Three electrons on a ring with a barrier

Three electrons (ħ = m = 1) move in the continuum on a ring of circumference 6, with −3 ≤ x ≤ 3, in the potential v(x) = 0.2χ[−0.5, 0.5], where χ is 1 on its interval and 0 elsewhere. They have the softened Coulomb repulsion w(r) = 2/√(r² + 1) along the chord r = (6/π)|sin(πΔx/6)|. E is the lowest doublet without flux. What does a flux Φ of half a quantum do?

Bounds, including those on w and one-electron levels, are rounded outwards (lower ones down, upper ones up). Tabulated gaps come from the printed numbers.

The lowest one-electron levels are:
Φ | orbital | free wavenumber | energy to first order in v | certified at least
0 | 1 | 0 | 0 + 0.033 | 0.029
0 | 2, 3 | ±(1/3)π | 0.548 + 0.033 ± 0.028 | 0.553, 0.610
0 | 4, 5 | ±(2/3)π | 2.193 + 0.033 ± 0.014 | 2.212, 2.242
½ | 1, 2 | ±(1/6)π | 0.137 + 0.033 ± 0.032 | 0.138, 0.198
½ | 3, 4 | ±(1/2)π | 1.234 + 0.033 ± 0.021 | 1.245, 1.290
Dropping w gives E ≥ 2 × 0.029 + 0.553 = 0.611, and w ≥ w(6/π) ≥ 0.927 for each of three pairs raises that to 3.392.

A preliminary trial state gives E ≤ 4.24. Bazley's inequality w ≥ P[P(w + c)⁻¹P]⁻¹P − c holds for any projection P and shift c > 0. If P keeps the orbital products with energy under the cutoff 4.24 + 3c, all others stay at or above 4.24, and a finite matrix gives the bound. Projected singly, the pairs in the orbitals (1,1,2), even or odd under exchange, would trade means for harmonic means:
pair | number | ⟨w⟩ | 1/⟨1/(w + 0.05)⟩ − 0.05
(1,1) even | 1 | 1.319 | 1.234
(1,2) odd | 1.5 | 1.315 − 0.249 ≈ 1.066 | 1.043
(1,2) even | 0.5 | 1.315 + 0.249 ≈ 1.564 | 1.493
First order is about 0.611 + 1.319 + 1.5 × 1.066 + 0.5 × 1.564 ≈ 4.311. The cutoff 4.39 keeps 26 doublets and gives 4.225. The best trial state's main configurations in the first eight orbitals have these uncertified weights.
orbitals | energy | in that matrix's lowest state | in the best trial state
(1,1,2) | 2 × 0.029 + 0.553 = 0.611 | 0.9558 | 0.9545
(2,3,3) | 0.553 + 2 × 0.610 = 1.773 | 0.0273 | 0.0273
(1,2,5) | 0.029 + 0.553 + 2.242 = 2.824 | 0.0062 | 0.0065
(1,3,4) | 0.029 + 0.610 + 2.212 = 2.851 | 0.0061 | 0.0063
(1,2,3) | 0.029 + 0.553 + 0.610 = 1.192 | 0.0043 | 0.0043
(1,1,4) | 2 × 0.029 + 2.212 = 2.270 | 0.0003 | 0.0003
(3,4,5) | 0.610 + 2.212 + 2.242 = 5.064 | left out | 0.0002
all others | – | under 0.0005 | 0.0006

Rayleigh–Ritz gives upper bounds, and gaps are relative to w's effect, 3.62.
c | cutoff | states | lower | upper | gap | time
0.05 | 4.39 | 26 | 4.2259 | 4.2341 | 0.23% | 50 ms
1 | 7.24 | 64 | 4.23030 | 4.23059 | 0.0080% | 40 ms
3 | 13.24 | 154 | 4.230471 | 4.230541 | 0.0019% | 70 ms
7 | 25.24 | 434 | 4.2305165 | 4.2305185 | 5.5×10⁻⁵% | 0.19 s
At the fixed cutoff 13.24, c = 0.15 gives 4.230348, c = 1.5 gives 4.230437, c = 3 gives 4.230471 and c = 3.3 gives only the omitted states' 13.24 − 3 × 3.3 = 3.34. Altogether 4.2305165 ≤ E ≤ 4.2305185. Even without w, the enclosures of the orbital energies would leave a gap of 1.0×10⁻⁶.

The same method encloses the other states.
state | bound without w | main orbitals and weight | lower | upper | minus E
lowest quartet at Φ = 0 | 1.192 | (1,2,3), over 99% | 4.5618366 | 4.5618406 | [0.3313181, 0.3313241]
lowest doublet at Φ = ½ | 0.474 | (1,1,2), 95% | 4.0995187 | 4.0995207 | [−0.1309998, −0.1309958]
lowest quartet at Φ = ½ | 1.581 | (1,2,3), over 99% | 4.9483357 | 4.9483396 | [0.7178172, 0.7178231]
The flux lowers the ground state by between 0.1309958 and 0.1309998. The ground state is a doublet at both fluxes.

Other repulsions give:
w | ground state at Φ = 0 | at Φ = ½ | shift
0.2/√(r² + 1) | doublet [0.98115, 0.98116] | doublet [0.84520, 0.84521] | [−0.13596, −0.13594]
0.5/√(r² + 1) | doublet [1.53120, 1.53121] | doublet [1.39654, 1.39655] | [−0.13467, −0.13465]
1/√(r² + 1) | doublet [2.43965, 2.43966] | doublet [2.30668, 2.30669] | [−0.13298, −0.13296]
3/√(r² + 1) | doublet [5.99331, 5.99332] | doublet [5.86302, 5.86304] | [−0.13030, −0.13027]